13 repelling beads joined by 13 springs

Classical beads a to m move in three dimensions. Each of the springs ab, bc, bj, bm, cd, ce, cf, fg, fk, fl, gh, gi, gj has the energy r²/2, and each of the 78 pairs of beads adds 1/r, r being their distance. Springs can cross. Enclose the lowest energy E₀.

Bounds are rounded outwards (lower ones down, upper ones up), the best c down, and energies in other dimensions up. Unless stated otherwise, gaps come from the printed bounds, and shares of the gap are rounded so that they add up.

For any w > 0, 1/r ≥ m(w) − wr²/2 with m = (3/2)w^(1/3), and equality at w = 1/r³. Giving each pair a weight w leaves Σ m(w) plus a quadratic form in the positions, with the matrix Ω = L − L(w), where L is the springs' graph Laplacian and L(w) that of the weights. So Ω ⪰ 0 proves E₀ ≥ Σ m(w).

Equal weights. The degrees are 1, 4, 4, 1, 1, 4, 4, 1, 1, 2, 1, 1, 1, and det(λ − L) = λ(λ − 1)⁴(λ⁴ − 11λ³ + 34λ² − 25λ + 5)(λ⁴ − 11λ³ + 38λ² − 45λ + 13). Its lowest nonzero root, 0.3421, must cover the eigenvalue 13w of L(w), so w = 0.02631 (rounded down) and E₀ ≥ 34.79.

Paths. There are 13, 25, 28, 12 pairs at graph distances D = 1, 2, 3, 4. Try w = c/D³. By Cauchy–Schwarz a pair's r² is at most D times the sum of r² along a shortest path, so it loads each spring there by c/D², shared equally among such paths. The loads, divided by c, are
cf: 1 + 6/4 + 12/9 + 8/16 = 4.3333
bc fg: 1 + 6/4 + 10/9 + 4/16 = 3.8611
bj gj: 1 + 4/4 + 6/9 + 4/16 = 2.9167
cd ce fk fl: 1 + 3/4 + 6/9 + 2/16 = 2.5417
ab bm gh gi: 1 + 3/4 + 4/9 + 4/16 = 2.4444
Loads up to 1 keep Ω ⪰ 0, so c ≈ 0.2308. The unrounded c gives m ≈ 0.9201, 0.4600, 0.3067, 0.2300 and E₀ ≥ 34.80. Testing Ω directly allows c = 0.3874, for 41.37.

Free weights. E is convex in the Gram matrix of the beads, so its minimum in 12 dimensions is easy to find, and its unrounded distances give the best w, here rounded down.
pairs | D | r | w | m | r in 3D
ab bm gh gi | 1 | 1.358 | 0.399 | 1.1043 | 1.36
bc fg | 1 | 1.780 | 0.177 | 0.8422 | 1.78
bj gj | 1 | 1.499 | 0.296 | 0.9997 | 1.50
cd ce fk fl | 1 | 1.362 | 0.395 | 1.1006 | 1.36
cf | 1 | 1.867 | 0.153 | 0.8023 | 1.87
ac cm fh fi | 2 | 2.817 | 0.0447 | 0.5323 | 2.83
aj hj ij jm | 2 | 2.455 | 0.0675 | 0.6107 | 2.45
am hi | 2 | 1.752 | 0.186 | 0.8562 | 1.73
bd be gk gl | 2 | 2.662 | 0.053 | 0.5634 | 2.67
bf cg | 2 | 2.925 | 0.0399 | 0.5126 | 2.93
bg | 2 | 2.884 | 0.0416 | 0.5197 | 2.89
cj fj | 2 | 2.313 | 0.0807 | 0.6482 | 2.32
ck cl df ef | 2 | 2.786 | 0.0462 | 0.5382 | 2.80
de kl | 2 | 1.789 | 0.174 | 0.8374 | 1.76
ad ae dm em hk hl ik il | 3 | 3.423 | 0.0249 | 0.4380 | 3.21–3.65
af ch ci fm | 3 | 4.058 | 0.0149 | 0.3691 | 4.07
ag bh bi gm | 3 | 3.876 | 0.0171 | 0.3864 | 3.88
bk bl dg eg | 3 | 4.026 | 0.0153 | 0.3724 | 4.04
dj ej jk jl | 3 | 3.434 | 0.0247 | 0.4368 | 3.44
dk dl ek el | 3 | 3.408 | 0.0252 | 0.4398 | 3.19–3.64
ah ai hm im | 4 | 4.735 | 0.00941 | 0.3167 | 4.57–4.89
ak al dh di eh ei km lm | 4 | 5.116 | 0.00746 | 0.2931 | 4.98–5.28
Ω has the diagonal 0.187, 2.477, 2.548, 0.177, 0.177, 2.548, 2.477, 0.187, 0.187, 0.878, 0.177, 0.177, 0.187, and exact elimination finds only the positive pivots 0.187, 0.548, 1.69, 0.02, 0.005, 0.878, 2.07, 0.002, 0.002, 0.004, 0.001, 0.0005. So E₀ ≥ 43.646. Weights of 14 digits (0.02 s) give 43.671, and with the best of 150 descents in 3D,
43.671 ≤ E₀ ≤ 43.699.

Relative to the upper bound, the gap is 20% with equal weights, 20% with paths, 5.3% with the best c and 0.064% with free weights. The relaxed optimum spans 6 dimensions (numerically), with Σx² = 36.8, 23.9, 1.60, 1.60, 1.53, 1.53 along its principal axes. The trial has Σx² = 37.0, 24.2, 6.09. Of the gap, from unrounded values, 0.3% is the quadratic form Ω, and the tangents lose 99.7%, led by the rows of ad (55.0%), dk (29.0%) and ak (7.4%). The best energies found in 1D (65.058) and in 2D (44.294) obey the same bound.